Borromean windows of AAABB and its parts, in Yukawa wells

Particles move in the three-dimensional continuum at zero total momentum, with H = Σkᵢpᵢ² + gΣxᵢⱼ v(rᵢⱼ), p = −i∇ and v(r) = −exp(−r)/r. Here k = ħ²/2m is 1 for A and 1/2 for B, and x is 1.3 for AA, 1 for AB and 0.33 for BB. Like particles are bosons. For AAA, AAB, ABB, AAAB, AABB and AAABB, numbered as written, bound the critical g above which H has negative spectrum. Which can be bound while none of their parts is?

Bounds are rounded outwards (lower ones down, upper ones up), which can only narrow a proved window. The table's ratios come from the printed bounds, and are also rounded outwards.

Counting nodes at zero energy shows that p² + gv first binds at g₀ ∈ [1.6798, 1.6799]. So a pair binds at g₀(kᵢ + kⱼ)/x, which is in [2.584, 2.585] for AA, [2.519, 2.520] for AB and [5.090, 5.091] for BB.
If the kinetic energy T is at least Σaᵢⱼpᵢⱼ², with each pᵢⱼ conjugate to rᵢⱼ, then H ≥ 0 for g ≤ g₀ min(a/x). The naive shares (kᵢ + kⱼ)/(number of bodies − 1) drop each pair's overall motion, and Hall and Post's (kᵢ + kⱼ)(mᵢ + mⱼ)/Σm do not. Better still, take a simplex with squared edges Dᵢⱼ, put (Dⱼₗ − Dᵢₗ)/2Dᵢⱼ of each spectator's pₗ into pᵢⱼ, match T whenever pᵢ = −pⱼ and the rest vanish, and tune D until a is nearly proportional to x. Shares and their equations are exact rationals, used unrounded, and decimals of a/x are rounded down. In the other direction, a trial state has negative energy above g = ⟨T⟩/⟨−Σxv⟩.

AAA. For AA, the naive a/x = 10/13 gives 1.292, and Hall and Post's 40/39 gives 1.722. A Gaussian with ⟨r²⟩ ≈ 4.05 has ⟨T⟩ ≤ 2.224 and ⟨Σxv⟩ ≤ −0.7998, so its energy is negative from g = 2.781.

AAB. For AA and AB, the naive a/x = (10/13, 3/4) gives 1.259, and Hall and Post's (10/13, 9/8) gives 1.292. Edges D₁₂ = 20 and D₁₃ = 17 give p₁₂ = (p₁ − p₂)/2 and p₁₃ = (p₁ − p₃)/2 − (3/34)p₂. Matching needs
a₁₂ + (200/289) a₁₃ = 2
(1/4) a₁₂ + (338/289) a₁₃ = 3/2
so T = (47/36) p₁₂² + (289/288) (p₁₃² + p₂₃²). Now a/x ≥ (1.004, 1.003), and nothing binds up to 1.684. A Gaussian with ⟨r²⟩ ≈ (4.46, 3.83) has ⟨T⟩ ≤ 1.837 and ⟨Σxv⟩ ≤ −0.6748, so its energy is negative from g = 2.723.

ABB. For AB and BB, the naive a/x = (3/4, 50/33) gives 1.259, and Hall and Post's (9/10, 80/33) gives 1.511. Edges D₁₂ = 23 and D₂₃ = 24 give p₁₂ = (p₁ − p₂)/2 + (1/46)p₃ and p₂₃ = (p₂ − p₃)/2. Matching needs
1.2287 a₁₂ + (1/4) a₂₃ ≈ 1.5
0.5444 a₁₂ + a₂₃ ≈ 1
so T ≈ 1.144 (p₁₂² + p₁₃²) + 0.3772 p₂₃². Now a/x ≥ (1.144, 1.142), and nothing binds up to 1.918. A Gaussian with ⟨r²⟩ ≈ (4.02, 4.19) has ⟨T⟩ ≤ 1.482 and ⟨Σxv⟩ ≤ −0.4778, so its energy is negative from g = 3.102.

AAAB. For AA and AB, the naive a/x = (20/39, 1/2) gives 0.839, and Hall and Post's (8/13, 9/10) gives 1.033. Edges D₁₂ = 13 and D₁₄ = 11 give p₁₂ = (p₁ − p₂)/2 and p₁₄ = (p₁ − p₄)/2 − (1/11)(p₂ + p₃). Matching needs
(3/2) a₁₂ + (169/242) a₁₄ = 2
(1/2) a₁₂ + (323/242) a₁₄ = 3/2
so T = (157/160) (p₁₂² + p₁₃² + p₂₃²) + (121/160) (p₁₄² + p₂₄² + p₃₄²). Now a/x ≥ (0.7548, 0.7562), and nothing binds up to 1.267. A Gaussian with ⟨r²⟩ ≈ (4.36, 3.73) has ⟨T⟩ ≤ 2.891 and ⟨Σxv⟩ ≤ −1.410, so its energy is negative from g = 2.051.

AABB. For AA, AB and BB, the naive a/x = (20/39, 1/2, 1.010) gives 0.839, and Hall and Post's (20/39, 3/4, 2.020) gives 0.861. Edges D₁₂ = 55, D₁₃ = 50 and D₃₄ = 48 give p₁₂ = (p₁ − p₂)/2, p₁₃ = (p₁ − p₃)/2 − (1/20)p₂ − (1/50)p₄ and p₃₄ = (p₃ − p₄)/2. Matching needs
a₁₂ + 1.21 a₁₃ = 2
(1/4) a₁₂ + 1.4738 a₁₃ + (1/4) a₃₄ = 1.5
0.9216 a₁₃ + a₃₄ = 1
so T ≈ 1.035 p₁₂² + 0.7971 (p₁₃² + p₁₄² + p₂₃² + p₂₄²) + 0.2654 p₃₄². Now a/x ≥ (0.7965, 0.7971, 0.8041), and nothing binds up to 1.337. A Gaussian with ⟨r²⟩ ≈ (4.35, 3.98, 3.84) has ⟨T⟩ ≤ 2.494 and ⟨Σxv⟩ ≤ −1.153, so its energy is negative from g = 2.164.

AAABB. For AA, AB and BB, the naive a/x = (5/13, 3/8, 25/33) gives 0.629, and Hall and Post's (0.4395, 9/14, 1.731) gives 0.738. Edges D₁₂ = 54, D₁₄ = 48 and D₄₅ = 44 give p₁₂ = (p₁ − p₂)/2, p₁₄ = (p₁ − p₄)/2 − (1/16)(p₂ + p₃) − (1/24)p₅ and p₄₅ = (p₄ − p₅)/2. Matching needs
(3/2) a₁₂ + (81/64) a₁₄ = 2
(1/2) a₁₂ + (161/96) a₁₄ + (1/4) a₄₅ = 3/2
(121/96) a₁₄ + a₄₅ = 1
so T = (877/1083) (p₁₂² + p₁₃² + p₂₃²) + (224/361) (p₁₄² + p₁₅² + p₂₄² + p₂₅² + p₃₄² + p₃₅²) + (236/1083) p₄₅². Now a/x ≥ (0.6229, 0.6204, 0.6603), and nothing binds up to 1.042. A Gaussian with ⟨r²⟩ ≈ (4.36, 3.90, 3.62) has ⟨T⟩ ≤ 3.537 and ⟨Σxv⟩ ≤ −2.094, so its energy is negative from g = 1.690.

Sums of correlated Gaussians (their number and time in brackets) give upper bounds. The last column is the critical g relative to the g at which one of the cluster's pairs first binds, so it is at most 1.
cluster | critical g ≥ | ≤, small basis | ≤, large basis | ratio
AAA | 1.722 | 2.102 (8, 0.3 s) | 2.093 (32, 4.1 s) | [0.666, 0.810]
AAB | 1.684 | 2.082 (8, 0.2 s) | 2.050 (32, 1.4 s) | [0.668, 0.814]
ABB | 1.918 | 2.320 (8, 0.3 s) | 2.290 (32, 1.4 s) | [0.761, 0.910]
AAAB | 1.267 | 1.690 (6, 0.2 s) | 1.662 (28, 5.4 s) | [0.502, 0.660]
AABB | 1.337 | 1.762 (10, 0.5 s) | 1.745 (48, 11 s) | [0.530, 0.693]
AAABB | 1.042 | 1.442 (6, 0.8 s) | 1.423 (28, 21 s) | [0.413, 0.565]
AAA is bound with no bound part for 2.093 < g ≤ 2.584. AAB is bound with no bound part for 2.050 < g ≤ 2.519. ABB is bound with no bound part for 2.290 < g ≤ 2.519. AAAB is bound with no bound part for 1.662 < g ≤ 1.684. AABB has negative spectrum before any pair does, but AAB is only excluded up to 1.684, so which of them binds first is undecided. AAABB has negative spectrum before any pair does, but AAAB is only excluded up to 1.267, so which of them binds first is undecided.